3-state Potts model on the edge-decorated honeycomb lattice, with J₁, J₂, J₃ and J₄

The infinite edge-decorated honeycomb lattice has sites (2,0), (0,2) of type A and (3,0), (1,1), (0,3) of type B, repeated with periods (2,2) and (−2,4), with metric R² = x² + xy + y². Each site has one of 3 colours s, and H = Σ J δ(sᵢ, sⱼ), counting each pair once, with couplings labelled by symmetry class.

class | R² | example | pairs per site
1 | 1 | (2,0) to (1,1), A–B | 6/5
2 | 3 | (3,0) to (1,1), B–B | 6/5
3 | 4 | (2,0) to (0,2), A–A | 3/5
4 | 7 | (0,2) to (3,0), A–B | 12/5

Bound the ground-state energy per site, E₀, for (J₁, J₂, J₃, J₄) = (−20, 11, −3, 2), (10, 11, 8, 4) and (3, 3, 2, 3).

With spatial averages P = ⟨δ(sᵢ, sⱼ)⟩, the energy per site is E = (6/5)J₁P₁ + (6/5)J₂P₂ + (3/5)J₃P₃ + (12/5)J₄P₄. An inequality that holds in every state of a small cluster can be averaged over all the cluster's symmetry images. That makes it a linear constraint on these moments in any configuration, periodic or not. Below, a, b, c, … are the values on a cluster's sites, in order, and brackets give the classes of their pairs. Each step adds a constraint that the last optimum violates, and minimizes E again. The steps were picked from a wider search, with the final certificate known.

For (−20, 11, −3, 2), E = −24P₁ + (66/5)P₂ − (9/5)P₃ + (24/5)P₄. Term by term, E ≥ −129/5 at the moments (P₁, P₂, P₃, P₄) = (1, 0, 1, 0).
On the triangle a (2,0), b (3,0), c (1,1) [ab, ac in class 1; bc in 2], weights −1, 1, 1 give ⟨Σ N²⟩ = 3 − 4P₁ + 2P₂ ≥ 1, or L₁ = 1 − 2P₁ + P₂ ≥ 0. Here N is the total weight of the sites of one colour, and 3 integers with a given sum have the least Σ N² when as equal as possible. It was −1 at the last optimum; now linear programming gives E ≥ −69/5 at (1/2, 0, 1, 0).
On the triangle a (2,0), b (3,0), c (0,2) [ab in 1; ac in 3; bc in 4], weights −1, 1, 1 give ⟨Σ N²⟩ = 3 − 2P₁ − 2P₃ + 2P₄ ≥ 1, or L₂ = 1 − P₁ − P₃ + P₄ ≥ 0. It was −1/2; now E ≥ −129/10 at (1/2, 0, 1/2, 0).
On a (2,−1), b (2,0), c (3,0), d (0,2) [ab, bc in 1; ac in 2; bd in 3; ad, cd in 4], weights 1, −1, 1, 1 give ⟨Σ N²⟩ = 4 − 4P₁ + 2P₂ − 2P₃ + 4P₄ ≥ 1+1, or L₃ = 1 − 2P₁ + P₂ − P₃ + 2P₄ ≥ 0. It was −1/2; now E ≥ −12 at (1/2, 0, 0, 0).
On the centred triangle a (2,−1), b (2,0), c (3,0), d (1,1) [ab, bc, bd in 1; ac, ad, cd in 2], weights 1, −1, 1, 1 give ⟨Σ N²⟩ = 4 − 6P₁ + 6P₂ ≥ 1+1, or L₄ = 1 − 3P₁ + 3P₂ ≥ 0. It was −1/2; now E ≥ −58/5 at (2/3, 1/3, 0, 0).
On (2,0), (1,1), (0,2) [ab, bc in 1; ac in 3], weights 1, −1, 1 give ⟨Σ N²⟩ = 3 − 4P₁ + 2P₃ ≥ 1, or L₅ = 1 − 2P₁ + P₃ ≥ 0. It was −1/3; now E ≥ −57/5 at (2/3, 1/3, 1/3, 1/6).
The certificate is E + 57/5 = (36/5)L₁ + (12/5)L₃ + (6/5)L₄ + (3/5)L₅, in which no term is negative. From above, a search of periodic cells suggests colour 1 at (−1,2), (0,2), (0,3), (0,4), (1,4); colour 2 at (2,−1), (4,1), (4,2), (3,3), (2,4); otherwise colour 3, with periods (6,0), (0,6) (15-site cell). Per cell 12 of 18, 6 of 18, 3 of 9 and 6 of 36 pairs are alike, which matches the optimum, so E₀ = −57/5.
Relative to the ordering energy (a uniformly random configuration’s energy minus this one’s), −13/5 + 57/5 = 44/5, the gap went 164%, 27%, 17%, 6.8%, 2.3%, 0, and dropping one constraint reopens it to 9.1% (L₁), 9.1% (L₃), 6.8% (L₄) or 2.3% (L₅). For general couplings the multipliers are (−6J₁ − 6J₂ − 6J₃ − 18J₄)/5 on L₁, 6J₄/5 on L₃, (2J₁ + 4J₂ + 2J₃ + 4J₄)/5 on L₄ and (3J₃ + 6J₄)/5 on L₅. Varying J₄ alone, the proof holds for 3/2 ≤ J₄ ≤ 4.

For (10, 11, 8, 4), E = 12P₁ + (66/5)P₂ + (24/5)P₃ + (48/5)P₄. With L₁ to L₅, E ≥ 0 at (0, 0, 0, 0).
On the sites of L₃, unit weights give ⟨Σ N²⟩ = 4 + 4P₁ + 2P₂ + 2P₃ + 4P₄ ≥ 4+1+1, or L₆ = −1 + 2P₁ + P₂ + P₃ + 2P₄ ≥ 0. It was −1; now E ≥ 24/5 at (0, 0, 0, 1/2).
On the sites of L₄, unit weights give ⟨Σ N²⟩ = 4 + 6P₁ + 6P₂ ≥ 4+1+1, or L₇ = −1 + 3P₁ + 3P₂ ≥ 0. It was −1; now E ≥ 28/5 at (1/3, 0, 0, 1/6).
On a (2,−1), b (3,0), c (1,1), d (0,2) [cd in 1; ab, ac, bc in 2; ad, bd in 4], unit weights give ⟨Σ N²⟩ = 4 + 2P₁ + 6P₂ + 4P₄ ≥ 4+1+1, or L₈ = −1 + P₁ + 3P₂ + 2P₄ ≥ 0. It was −1/3; now E ≥ 94/15 at (2/9, 1/9, 0, 2/9).
On a (2,−1), b (2,0), c (3,0), d (1,1), e (0,2) [ab, bc, bd, de in 1; ac, ad, cd in 2; be in 3; ae, ce in 4], unit weights give ⟨Σ N²⟩ = 5 + 8P₁ + 6P₂ + 2P₃ + 4P₄ ≥ 4+4+1, or L₉ = −2 + 4P₁ + 3P₂ + P₃ + 2P₄ ≥ 0. It was −1/3; now E ≥ 7 at (1/3, 1/6, 0, 1/12).
The certificate is E − 7 = (3/5)L₆ + 2L₈ + (11/5)L₉ + 2P₃. Take colour 1 at (2,−12), (3,−12), (−9,0), (8,0), (1,1), (7,1), (0,2), (−12,3), (−11,4), (0,8); colour 2 at (3,−9), (4,0), (10,0), (4,1), (0,3), (−12,4), (1,4), (−13,5), (0,9), (0,10); otherwise colour 3, with periods (2,2), (18,−18) (30-site cell). Per cell 12 of 36, 6 of 36, 0 of 18 and 6 of 72 pairs are alike, which matches the optimum, so E₀ = 7.
Relative to the ordering energy, 66/5 − 7 = 31/5, the gap went 113%, 35%, 23%, 12%, 0, and dropping one constraint reopens it to 1.1% (L₆), 8.1% (L₈) or 12% (L₉). As P₁ = 1/3 − (1/3)L₈ + (1/3)L₉ − (1/3)P₃, any configuration within ε of E₀ has 1/3 − (1/6)ε ≤ P₁ ≤ 1/3 + (5/33)ε.

For (3, 3, 2, 3), E = (18/5)P₁ + (18/5)P₂ + (6/5)P₃ + (36/5)P₄. With L₁ to L₉, E ≥ 21/10 at (1/4, 1/4, 1/4, 0).
On a (2,−2), b (2,−1), c (2,0), d (3,0), e (4,0), f (1,1), g (0,2), with [ab] for δ(a, b), add these lines, whose means follow the arrows:
  3([bc] + [cd] + [cf]) + [ab] + [de] + [fg] → 12P₁
  4([bd] + [bf] + [df]) → 12P₂
  [ac] + [ce] + [cg] → 3P₃
  2([ad] + [af] + [be] + [bg] + [dg] + [ef]) → 12P₄
Over 3⁷ states the least sum is 7, so L₁₀ = −7 + 12P₁ + 12P₂ + 3P₃ + 12P₄ ≥ 0. It was −1/4; now E ≥ 32/15 at (1/3, 2/9, 1/9, 0).
On a (0,−2), b (2,−2), c (2,−1), d (2,0), e (3,0), f (4,0), g (1,1), k (−2,2), l (0,2), add:
  [bc] + [de] + [ef] + [gl] → 4P₁
  2[cg] + [ce] + [eg] → 4P₂
  2[df] + [bd] + [dl] → 4P₃
  2([ac] + [cf] + [fg] + [gk]) + [be] + [bg] + [cl] + [el] → 12P₄
  [bf] + [bl] + [fl] − ([ad] + [ak] + [dk]) → 0, in a further class 6, with R² = 12
Over 3⁹ states the least sum is 3, so L₁₁ = −3 + 4P₁ + 4P₂ + 4P₃ + 12P₄ ≥ 0. It was −1/3; now E ≥ 13/6 at (1/4, 5/18, 2/9, 0).
The certificate is E − 13/6 = (4/15)L₁₀ + (1/10)L₁₁ + (14/5)P₄. Take colour 1 where x − y ≡ 0, 2 mod 8; colour 2 for 4, 6; otherwise colour 3 (20-site cell). Per cell 4 of 24, 8 of 24, 4 of 12 and 0 of 48 pairs are alike, and the moments are (1/6, 1/3, 1/3, 0), so 13/6 ≤ E₀ ≤ 11/5. The gap, (1/10)·(1/3) = 1/30, comes from L₁₁ = 1/3. The search did not close it.
Relative to the ordering energy, 26/5 − 11/5 = 3, the gap went 3.3%, 2.2%, 1.1%, and dropping one constraint widens it to 3.3% (L₁₀) or 2.2% (L₁₁). The simpler choice of colour 1 where x + 2y ≡ 0 mod 6; colour 2 for 3; otherwise colour 3 (5-site cell) has moments (0, 1/3, 1, 0), so the certificate's nonzero term is L₁₁ = 7/3, and it lies (1/10)·(7/3) = 7/30 above the lower bound.

The searches whose results were kept took 0.1 s, with candidate clusters and inequalities already listed.